Casimir bounds for a Heisenberg magnet on the infinite edge-decorated cubic lattice

Site i has spin sᵢ and spin vector Sᵢ (ħ = 1), for which its name also stands. Letters name the sites of a cell, subscripts give the cell's coordinates, and H is the sum of h over all translations. Enclose the ground-state energy per cell, e₀, for
  (a) h = a₀₀₀·b₀₀₀ + a₀₀₀·c₀₀₀ + a₀₀₀·d₀₀₀ + 3a₁₀₀·b₀₀₀ + 3a₀₁₀·c₀₀₀ + 3a₀₀₁·d₀₀₀, with all spins 1
  (b) h = 2a₀₀₀·b₀₀₀ + 2a₀₀₀·c₀₀₀ + 2a₀₀₀·d₀₀₀ + 3a₁₀₀·b₀₀₀ + 3a₀₁₀·c₀₀₀ + 3a₀₀₁·d₀₀₀, with spin 1/2 on site a; 5/2 on sites b, c and d
  (c) h = 2a₀₀₀·b₀₀₀ + 2a₀₀₀·c₀₀₀ + 2a₀₀₀·d₀₀₀ + a₁₀₀·b₀₀₀ + a₀₁₀·c₀₀₀ + a₀₀₁·d₀₀₀, with spin 2 on site a; 3/2 on sites b, c and d
  (d) h = 4a₀₀₀·b₀₀₀ + 4a₀₀₀·c₀₀₀ + 4a₀₀₀·d₀₀₀ + 3a₁₀₀·b₀₀₀ + 3a₀₁₀·c₀₀₀ + 3a₀₀₁·d₀₀₀, with all spins 1/2

Bounds are rounded outwards (lower ones down, upper ones up). Percentages come from the rounded numbers as printed.

(a) Giving each term its own lowest eigenvalue, e₀ ≥ −24. Larger blocks can do better, and the addition of angular momenta solves some of them. Translates of a term count as the same term.

If the spins of two groups of sites add up to p ≥ q, the scalar product of their spin vectors is at least −q(p + 1). Allowing stars (a site with some of its neighbours), write h as the sum of the left sides in
  2a₁₁₁·(d₁₁₀ + c₁₀₁ + b₀₁₁) ≥ −2·1·4 = −8
  a₁₁₁·(d₁₁₀ + c₁₀₁ + b₀₁₁ + b₁₁₁ + c₁₁₁ + d₁₁₁) ≥ −1·7 = −7
The shared terms add up: 2 + 1 = 3 for a₀₀₁·d₀₀₀, a₀₁₀·c₀₀₀, a₁₀₀·b₀₀₀. So e₀ ≥ −15.

For an upper bound, take the state, repeated under the translations (x, y, z) with y even, with
  c₂₁₀ + b₁₂₀ + d₂₂₀ (spin 3) and a₂₂₀ coupled to spin 2 up, with scalar product −4 and ⟨c₂₁₀ᶻ⟩ = ⟨b₁₂₀ᶻ⟩ = ⟨d₂₂₀ᶻ⟩ = 8/9, ⟨a₂₂₀ᶻ⟩ = −2/3
  d₂₁₁ + c₂₀₂ + b₁₁₂ (spin 3) and a₂₁₂ coupled to spin 2 up, with scalar product −4 and ⟨d₂₁₁ᶻ⟩ = ⟨c₂₀₂ᶻ⟩ = ⟨b₁₁₂ᶻ⟩ = 8/9, ⟨a₂₁₂ᶻ⟩ = −2/3
In a group of sites at its largest spin p, Sᵢ acts as sᵢ/p times the group's spin, and an inner bond gives sᵢsⱼ. The moments follow from a rule: if spins p and q are coupled to total spin S with Sᶻ = S, the first has the mean z component [S(S+1) + p(p+1) − q(q+1)]/(2S + 2). A bond between separate factors of the state gives ⟨Sᵢᶻ⟩⟨Sⱼᶻ⟩. Two cells give e₀ ≤ [(−2/3)·(8/9) + (−2/3)·(8/9) − 4/3 + 3·(−4/3) + 3·(−4/3) + 3·(8/9)·(−2/3) + (−2/3)·(8/9) + (−2/3)·(8/9) + (−2/3)·(8/9) + 3·(−4/3) + 3·(−4/3) + 3·(−4/3)]/2 = −352/27 ≤ −13.0370.

Hence −15 ≤ e₀ ≤ −13.0370, a gap of 15% of the trial energy's depth below the spectrum's mean (at 0).

(b) Term by term, e₀ ≥ −105/4.

Allowing stars, write h as the sum of the left sides in
  a₁₁₁·(d₁₁₀ + c₁₀₁ + b₀₁₁) ≥ −(1/2)·(17/2) = −17/4
  2a₁₁₁·(d₁₁₀ + c₁₀₁ + b₀₁₁ + b₁₁₁ + c₁₁₁ + d₁₁₁) ≥ −2·(1/2)·16 = −16
Here 1 + 2 = 3 for a₀₀₁·d₀₀₀, a₀₁₀·c₀₀₀, a₁₀₀·b₀₀₀. So e₀ ≥ −81/4 = −20.25.

For an upper bound, take the state, repeated in every cell, with
  d₁₁₀ + c₁₀₁ + b₀₁₁ (spin 15/2) and a₁₁₁ coupled to spin 7 up, with scalar product −17/4 and ⟨d₁₁₀ᶻ⟩ = ⟨c₁₀₁ᶻ⟩ = ⟨b₀₁₁ᶻ⟩ = 119/48, ⟨a₁₁₁ᶻ⟩ = −7/16
This gives ⟨h⟩ = 2·(−7/16)·(119/48) + 2·(−7/16)·(119/48) + 2·(−7/16)·(119/48) + 3·(−17/12) + 3·(−17/12) + 3·(−17/12) = −2465/128 ≤ −19.2578.

Hence −20.25 ≤ e₀ ≤ −19.2578, a gap of 5.2% of the trial energy's depth below the spectrum's mean (at 0).

(c) Term by term, e₀ ≥ −81/2.

Allowing stars, write h as the sum of the left sides in
  a₀₀₀·(b₀₀₀ + c₀₀₀ + d₀₀₀) ≥ −2·(11/2) = −11
  a₁₁₁·(d₁₁₀ + c₁₀₁ + b₀₁₁ + b₁₁₁ + c₁₁₁ + d₁₁₁) ≥ −2·10 = −20
Here 1 + 1 = 2 for a₀₀₀·b₀₀₀, a₀₀₀·c₀₀₀, a₀₀₀·d₀₀₀. So e₀ ≥ −31.

For an upper bound, take the state, repeated under the translations (x, y, z) with x + z even, with
  d₀₀₁ + b₀₀₂ + c₀₀₂ + d₀₀₂ (spin 6) and a₀₀₂ coupled to spin 4 down, with scalar product −14 and ⟨d₀₀₁ᶻ⟩ = ⟨b₀₀₂ᶻ⟩ = ⟨c₀₀₂ᶻ⟩ = ⟨d₀₀₂ᶻ⟩ = −7/5, ⟨a₀₀₂ᶻ⟩ = 8/5
  a₁₀₀ᶻ = 2, b₁₀₀ᶻ = c₁₀₀ᶻ = −3/2
Two cells give e₀ ≤ [2·(−7/2) + 2·(−7/2) + 2·(−7/2) + (−7/5)·2 + (−7/5)·(8/5) + (−7/5)·2 + 2·2·(−3/2) + 2·2·(−3/2) + 2·2·(−7/5) + (−3/2)·(8/5) + (−3/2)·2 − 7/2]/2 = −27.67.

Hence −31 ≤ e₀ ≤ −27.67, a gap of 12% of the trial energy's depth below the spectrum's mean (at 0).

(d) Term by term, e₀ ≥ −63/4.

Allowing stars, write h as the sum of the left sides in
  a₀₀₀·(b₀₀₀ + c₀₀₀ + d₀₀₀) ≥ −(1/2)·(5/2) = −5/4
  3a₁₁₁·(d₁₁₀ + c₁₀₁ + b₀₁₁ + b₁₁₁ + c₁₁₁ + d₁₁₁) ≥ −3·(1/2)·4 = −6
Here 1 + 3 = 4 for a₀₀₀·b₀₀₀, a₀₀₀·c₀₀₀, a₀₀₀·d₀₀₀. So e₀ ≥ −29/4 = −7.25.

For an upper bound, take the state, repeated under the translations (x, y, z) with z even, with
  d₀₀₁ + b₀₀₂ + c₀₀₂ + d₀₀₂ (spin 2) and a₀₀₂ coupled to spin 3/2 up, with scalar product −3/2 and ⟨d₀₀₁ᶻ⟩ = ⟨b₀₀₂ᶻ⟩ = ⟨c₀₀₂ᶻ⟩ = ⟨d₀₀₂ᶻ⟩ = 9/20, ⟨a₀₀₂ᶻ⟩ = −3/10
  a₀₀₁ᶻ = −1/2, b₁₂₁ᶻ = c₂₁₁ᶻ = 1/2
Two cells give e₀ ≤ [4·(−3/8) + 4·(−3/8) + 4·(−3/8) + 3·(9/20)·(−3/10) + 3·(9/20)·(−3/10) + 3·(9/20)·(−1/2) + 4·(−1/2)·(1/2) + 4·(−1/2)·(1/2) + 4·(−1/2)·(9/20) + 3·(1/2)·(−1/2) + 3·(1/2)·(−1/2) + 3·(−3/8)]/2 = −5.755.

Hence −7.25 ≤ e₀ ≤ −5.755, a gap of 26% of the trial energy's depth below the spectrum's mean (at 0).